Pairing of 32 active nucleons in orbits of a spherical Nilsson potential: quasi-spin bounds

Above a frozen core, the model keeps four levels (0h9/2, 0i13/2, 1f7/2, 1f5/2) at ε = 0, 0.8, 0.9, 4.2 MeV, with room for 5, 7, 4, 3 time-reversed pairs. Of the 32 nucleons, one in 0h9/2 and one in 1f7/2 stay unpaired (seniority 2), and their fixed energy 0.9 is left out. With p_j pairs in level j, and S₊ = Σ S_j₊ creating a pair in any state,
H = 1.6 p₂ + 1.8 p₃ + 8.4 p₄ − G S₊S₋, G = 0.6 MeV.
Bound the lowest energy E in this sector.

Bounds are rounded outwards (lower ones down, upper ones up), and the terms that go into them to the safe side. Gaps come from the printed numbers, unless stated otherwise.

Blocking leaves Ω = 4, 7, 3, 3 places for 15 pairs. The levels are quasi-spins 2, 7/2, 3/2, 3/2, with S_j₊S_j₋ = p_j(Ω_j − p_j + 1). The Fermi sea p = (4, 7, 3, 1) gives E ≤ 25 − 0.6·(4·1 + 7·1 + 3·1 + 1·3) = 14.8. The total quasi-spin is ≤ 17/2, so its Casimir gives S₊S₋ ≤ 15·3 = 45 and E ≥ 25 − 0.6·45 = −2. The state φ that attains 45 fills each level to 15/17, and has energy (15/17)·41.8 − 27 ≤ 9.89.

Schur complement. The state φ draws 15 of 17 places without replacement, so its energy variance is (15·2/16)·[239.32/17 − (41.8/17)²] ≤ 15.06. Orthogonal to φ the quasi-spin is ≤ 15/2, so S₊S₋ ≤ 14·2 and H ≥ 25 − 0.6·28 = 8.2. With φ's energy rounded down, the lower root of (9.882 − E)(8.2 − E) = 15.06 gives E ≥ 5.07.

Cauchy–Schwarz. Here the hole ordering S₊S₋ = S₋S₊ + 13 does better. With weights w = 0.177, 0.352, 0.154, 0.317 of sum 1, S₋S₊ ≤ Σ S_j₋S_j₊/w_j, so H ≥ Σ f_j(p_j) − 7.8 with convex f_j:
f₁ = −(0.6/0.177)(p + 1)(4 − p), increments −6.78, 0, 6.78, 13.56
f₂ = 1.6 p − (0.6/0.352)(p + 1)(7 − p), increments −6.92, −3.51, −0.10, 3.30, 6.71, 10.12, 13.53
f₃ = 1.8 p − (0.6/0.154)(p + 1)(3 − p), increments −2.10, 5.70, 13.49
f₄ = 8.4 p − (0.6/0.317)(p + 1)(3 − p), increments 6.51, 10.29, 14.08
The 15 smallest increments end at 13.53 (next: 13.56) and give p = (3, 7, 3, 2), so E ≥ −13.56 + 11.2 + 5.4 + 11.121 − 7.8 ≥ 6.36.

Two-level pieces. Write H as a sum of three pieces, each with one step of the spectrum and a share of G, so that E is at least the sum of their minima. With q pairs above level k, a piece is tridiagonal in q, for two quasi-spins that Perron–Frobenius makes maximal.
k | piece | quasi-spins | q | lowest ≥
1 | 1.6 q − 0.036 S₊S₋ | 2, 13/2 | 11 to 13 | 16.202
2 | 0.2 q − 0.018 S₊S₋ | 11/2, 3 | 4 to 6 | 0.187
3 | 6.6 q − 0.546 S₊S₋ | 7, 3/2 | 1 to 3 | −8.957
Piece 1 has diagonal (16.268, 18.12, 20.116) and off-diagonal −0.036·(√96, √78). Shifted by −16.202, its pivots are 0.0660, 0.0329, 0.84 > 0.
Piece 2 has diagonal (0.386, 0.46, 0.606) and off-diagonal −0.018·(√110, √120). Shifted by −0.187, its pivots are 0.199, 0.0939, 0.0050 > 0.
Piece 3 has diagonal (−2.682, −3.18, −1.494) and off-diagonal −0.546·(√56, √78). Shifted by 8.957, its pivots are 6.28, 3.12, 0.0018 > 0.
Summing all three, E ≥ 7.432.

Barta. No off-diagonal element of H is positive, so E is at least the least local energy Hψ/ψ of any ψ > 0. With the amplitude Π x_j^p_j on each placement of the 15 pairs, Hψ/ψ = Σ 2ε_j p_j − G[15 + (Σ p_j/x_j)(Σ (Ω_j − p_j) x_j)]. For x = 1, 0.884, 0.87, 0.392, the five lowest of the 10 fillings p and the highest are
(4, 7, 1, 3): 38.2 − 0.6·(15 + 20.7211·1.74) ≥ 7.567
(4, 7, 3, 1): 25 − 0.6·(15 + 17.9179·0.784) ≥ 7.571
(4, 6, 2, 3): 38.4 − 0.6·(15 + 20.73925·1.754) ≥ 7.574
(2, 7, 3, 3): 41.8 − 0.6·(15 + 21.0199·2) ≥ 7.576
(4, 5, 3, 3): 38.6 − 0.6·(15 + 20.7575·1.768) ≥ 7.580
(3, 7, 3, 2): 33.4 − 0.6·(15 + 19.4689·1.392) ≥ 8.139
So E ≥ 7.567.

The projected BCS state (S₁₊ + 0.88 S₂₊ + 0.86 S₃₊ + 0.39 S₄₊)¹⁵|blocked⟩/15! has a squared norm of about 0.143, the t¹⁵ coefficient of (1 + t)⁴ (1 + 0.7744 t)⁷ (1 + 0.7396 t)³ (1 + 0.1521 t)³. It has ⟨p⟩ ≈ 3.76, 6.47, 2.76, 2.01 and, from unrounded values, Σ 2ε_j⟨p_j⟩ ≤ 32.19907 and ⟨S₊S₋⟩ ≥ 40.62094, so E ≤ 32.19907 − 0.6·40.62094 ≤ 7.8266. Barta's least and greatest local energies Hψ/ψ for a converged ψ > 0 (10 components, 10 ms) give 7.8228 ≤ E ≤ 7.8229, with ⟨p⟩ ≈ 3.76, 6.47, 2.76, 2.01. That upper bound is a gain of 6.9771 MeV on the sea, of which this projected state misses 0.053%.

The column G = 0.6 gives the gap from each lower bound above to 7.8229, as a share of that gain. The other two use their own gains, and retuned, unrounded bounds.
method | G = 0.15 | G = 0.6 | G = 2.4 | time
Casimir | 1659% | 141% | 21% | <1 ms
Schur | 1179% | 39% | 0.19% | <1 ms
Cauchy–Schwarz | 0.44% | 21% | 8.7% | 40 ms
two-level pieces | 11% | 5.6% | 0.23% | 30 ms
Barta | 40% | 3.7% | 0.060% | 10 ms